Pairing of 18 active protons in the orbits above ²⁰⁸Pb: quasi-spin bounds

Above a frozen core, the model keeps five levels (h9/2, f7/2, i13/2, f5/2, p3/2) at ε = 0, 0.9, 1.6, 2.8, 3.1 MeV, with room for Ω = 5, 4, 7, 3, 2 time-reversed pairs. All 18 protons are paired (seniority 0). With p_j pairs in level j, and S₊ = Σ S_j₊ creating a pair in any state,
H = 1.8 p₂ + 3.2 p₃ + 5.6 p₄ + 6.2 p₅ − G S₊S₋, G = 0.15 MeV.
Bound the lowest energy E in this sector.

Bounds are rounded outwards (lower ones down, upper ones up), and the terms that go into them to the safe side. Gaps come from the printed numbers, unless stated otherwise.

The levels are quasi-spins 5/2, 2, 7/2, 3/2, 1, with S_j₊S_j₋ = p_j(Ω_j − p_j + 1). The Fermi sea p = (5, 4, 0, 0, 0) gives E ≤ 7.2 − 0.15·(5·1 + 4·1) = 5.85. The total quasi-spin is ≤ 21/2, so its Casimir gives S₊S₋ ≤ 9·13 = 117 and E ≥ 7.2 − 0.15·117 = −10.35. The state φ that attains 117 fills each level to 3/7, and has energy (3/7)·58.8 − 17.55 ≤ 7.65.

Schur complement. The state φ draws 9 of 21 places without replacement, so its energy variance is (9·12/20)·[255.6/21 − (58.8/21)²] ≤ 23.39. Orthogonal to φ the quasi-spin is ≤ 19/2, so S₊S₋ ≤ 8·12 and H ≥ 7.2 − 0.15·96 = −7.2. The lower root of (7.65 − E)(−7.2 − E) = 23.39 gives E ≥ −8.64.

Cauchy–Schwarz. With weights w = 0.26, 0.23, 0.32, 0.12, 0.07 of sum 1, S₊S₋ ≤ Σ S_j₊S_j₋/w_j, so H ≥ Σ f_j(p_j) with convex f_j:
f₁ = −(0.15/0.26) p(6 − p), increments −2.88, −1.73, −0.58, 0.58, 1.73
f₂ = 1.8 p − (0.15/0.23) p(5 − p), increments −0.81, 0.50, 1.80, 3.10
f₃ = 3.2 p − (0.15/0.32) p(8 − p), increments −0.08, 0.86, 1.79, 2.73, 3.67, 4.61, 5.54
f₄ = 5.6 p − (0.15/0.12) p(4 − p), increments 1.85, 4.35, 6.85
f₅ = 6.2 p − (0.15/0.07) p(3 − p), increments 1.91, 6.20
The 9 smallest increments end at 1.73 (next: 1.79) and give p = (5, 2, 2, 0, 0), so E ≥ −2.885 − 0.314 + 0.775 + 0 + 0 ≥ −2.43.

Two-level pieces. Write H as a sum of four pieces, each with one step of the spectrum and a share of G, so that E is at least the sum of their minima. With q pairs above level k, a piece is tridiagonal in q, for two quasi-spins that Perron–Frobenius makes maximal.
k | piece | quasi-spins | q | lowest ≥
1 | 1.8 q − 0.0525 S₊S₋ | 5/2, 8 | 4 to 9 | 3.589
2 | 1.4 q − 0.0615 S₊S₋ | 9/2, 6 | 0 to 9 | −2.047
3 | 2.4 q − 0.0345 S₊S₋ | 8, 5/2 | 0 to 5 | −2.673
4 | 0.6 q − 0.0015 S₊S₋ | 19/2, 1 | 0 to 2 | −0.150
Piece 1 has diagonal (4.2075, 5.43, 6.8625, 8.505, 10.3575, 12.42) and off-diagonal −0.0525·(√300, √528, √630, 24, √360). Shifted by −3.589, its pivots are 0.619, 0.504, 0.387, 0.424, 3.02, 8.5 > 0.
Piece 3 has diagonal (−2.484, −0.2565, 2.109, 4.6125, 7.254, 10.0335) and off-diagonal −0.0345·(√360, 24, √630, √528, √300). Shifted by 2.673, its pivots are 0.189, 0.149, 0.192, 3.38, 9.74, 13 > 0.
Piece 4 has diagonal (−0.1485, 0.453, 1.0605) and off-diagonal −0.0015·(√198, √192). Shifted by 0.150, its pivots are 0.00150, 0.306, 1.2 > 0.
Summing all four, E ≥ −1.29.

Barta. No off-diagonal element of H is positive, so E is at least the least local energy Hψ/ψ of any ψ > 0. With the amplitude Π x_j^p_j on each placement of the 9 pairs, Hψ/ψ = Σ 2ε_j p_j − G[9 + (Σ p_j/x_j)(Σ (Ω_j − p_j) x_j)]. For x = 1, 0.72, 0.4, 0.26, 0.23, the five lowest of the 291 fillings p and the highest are
(0, 0, 7, 0, 2): 34.8 − 0.15·(9 + 26.196·8.66) ≥ −0.58
(5, 4, 0, 0, 0): 7.2 − 0.15·(9 + 10.556·4.04) ≥ −0.55
(0, 0, 4, 3, 2): 42 − 0.15·(9 + 30.2342·9.08) ≥ −0.53
(5, 0, 4, 0, 0): 12.8 − 0.15·(9 + 15·5.32) ≥ −0.52
(0, 0, 6, 1, 2): 37.2 − 0.15·(9 + 27.542·8.8) ≥ −0.51
(1, 4, 0, 3, 1): 30.2 − 0.15·(9 + 22.442·7.03) ≥ 5.18
So E ≥ −0.58.

The projected BCS state (S₁₊ + 0.55 S₂₊ + 0.32 S₃₊ + 0.16 S₄₊ + 0.14 S₅₊)⁹|0⟩/9! has a squared norm of about 0.999, the t⁹ coefficient of (1 + t)⁵ (1 + 0.3025 t)⁴ (1 + 0.1024 t)⁷ (1 + 0.0256 t)³ (1 + 0.0196 t)². It has ⟨p⟩ ≈ 4.15, 2.32, 2.11, 0.278, 0.144 and, from unrounded values, Σ 2ε_j⟨p_j⟩ ≤ 13.3723 and ⟨S₊S₋⟩ ≥ 81.8755, so E ≤ 13.3723 − 0.15·81.8755 ≤ 1.091. Barta's least and greatest local energies Hψ/ψ for a converged ψ > 0 (291 components, 10 ms) give 1.074 ≤ E ≤ 1.075, with ⟨p⟩ ≈ 4.16, 2.32, 2.09, 0.284, 0.150. That upper bound is a gain of 4.775 MeV on the sea, of which this projected state misses 0.34%.

The column G = 0.15 gives the gap from each lower bound above to 1.075, as a share of that gain. The other two use their own gains, and retuned, unrounded bounds.
method | G = 0.0375 | G = 0.15 | G = 0.6 | time
Casimir | 4791% | 239% | 33% | <1 ms
Schur | 5369% | 203% | 13% | <1 ms
Cauchy–Schwarz | 607% | 73% | 39% | 50 ms
two-level pieces | 209% | 50% | 2.3% | 50 ms
Barta | 436% | 35% | 1.6% | 20 ms